Inner projections for two electrons on a sphere around a magnetic monopole, with screened Coulomb repulsion

Two electrons on a sphere that is pierced evenly by four flux quanta have H = ½(π₁² + π₂²) + V, with V = 50/(0.25r + r³) along the chord r, for unit radius. The π are kinetic momenta, every Landau level is kept, and there is no Zeeman term. E is the lowest level with total angular momentum 0, whose states are spatially symmetric.

Bounds are rounded outwards (lower ones down, upper ones up). Gaps come from the printed numbers.

Write the state as f(r) times the free state in the lowest Landau level. On f, H = 2 + K + V, and means ⟨…⟩ have the weight r⁹ on [0, 2]. Here Krᵏ = ¼k(k + 10) rᵏ − k(k + 8) rᵏ⁻², so Kr = −9/r + (11/4)r and Kr² = −20 + 6r². Its levels are 0, 6, 14, 24, … ⟨Krᵏ⟩ = 0 and ⟨r⟩ = 20/11 give ⟨r⁻¹⟩ = 5/9, ⟨r²⟩ = 10/3, ⟨r³⟩ = 80/13, ⟨r⁴⟩ = 80/7, ⟨r⁵⟩ = 64/3, ⟨r⁶⟩ = 40 and ⟨r⁷⟩ = 1280/17.

Schwarz's inequality gives V ≥ |g⟩⟨g|/⟨g²/V⟩ for any g. Choosing g = (K − ε)f makes this weaker repulsion solvable: it lifts as many of K's levels above ε as the quadratic form G = ⟨fg⟩ + ⟨g²/V⟩ has negative directions. Try f = 1 + (200/9)r, with Kf = −200/r + (550/9)r and 1/V = (0.25r + r³)/50:
⟨f²⟩ = ⟨1 + (400/9)r + (40000/81)r²⟩ = 1 + 8000/99 + 400000/243 = 4618673/2673
⟨f Kf⟩ = ⟨−200/r − 40000/9 + (550/9)r + (110000/81)r²⟩ = −1000/9 − 40000/9 + 1000/9 + 1100000/243 = 20000/243
⟨(0.25r + r³)f²⟩ = ⟨(1/4)r + (100/9)r² + (10081/81)r³ + (400/9)r⁴ + (40000/81)r⁵⟩ = 5/11 + 1000/27 + 806480/1053 + 32000/63 + 2560000/243 = 2881528445/243243
⟨(0.25r + r³)f Kf⟩ = ⟨−50 − (10000/9)r − (3325/18)r² − (332500/81)r³ + (550/9)r⁴ + (110000/81)r⁵⟩ = 418987225/243243
⟨(0.25r + r³)(Kf)²⟩ = ⟨10000/r + (305000/9)r − (1904375/81)r³ + (302500/81)r⁵⟩ = 50000/9 + 6100000/99 − 152350000/1053 + 19360000/243 = 75080000/34749.
So G ≈ 125.52 − 1796.8ε + 236.93ε², negative from 0.071 to 7.513. K's next level is 6, so this proves only E − 2 ≥ 6.

At ε = 7.481, two levels must be lifted:
f = 1 + 0.5129r − 0.5618r²
g = −4.6161/r + 3.755 − 2.4265299r + 0.8320258r²
⟨fg⟩ ≈ −0.1060
⟨g²/V⟩ ≈ 0.02817;
f = 1 − 2.095r + 1.275r²
g = 18.855/r − 32.981 + 9.911445r − 1.888275r²
⟨fg⟩ ≈ −15.73181
⟨g²/V⟩ ≈ 15.73109.
G ≈ [[−0.07783, 5.10×10⁻⁵], [5.10×10⁻⁵, −0.00072]] is negative definite, so E − 2 ≥ 7.481. Bazley's projection on 1, 2, 4 and 8 of K's eigenfunctions gives 6.000, 7.4781, 7.4814175 and 7.481423990.

Building f from the first n of 1, r, r², …, with Rayleigh–Ritz in the same, encloses E − 2. Gaps are relative to V's shift of this level, about 7.48.
n | lower | upper | gap | time
2 | 7.466 | 7.515 | 0.66% | 50 ms
3 | 7.48132 | 7.48158 | 0.0035% | 10 ms
4 | 7.4814213 | 7.4814269 | 7.5×10⁻⁵% | 10 ms
6 | 7.4814239904 | 7.4814239924 | 2.7×10⁻⁸% | 20 ms
So 9.4814239904 ≤ E ≤ 9.4814239924.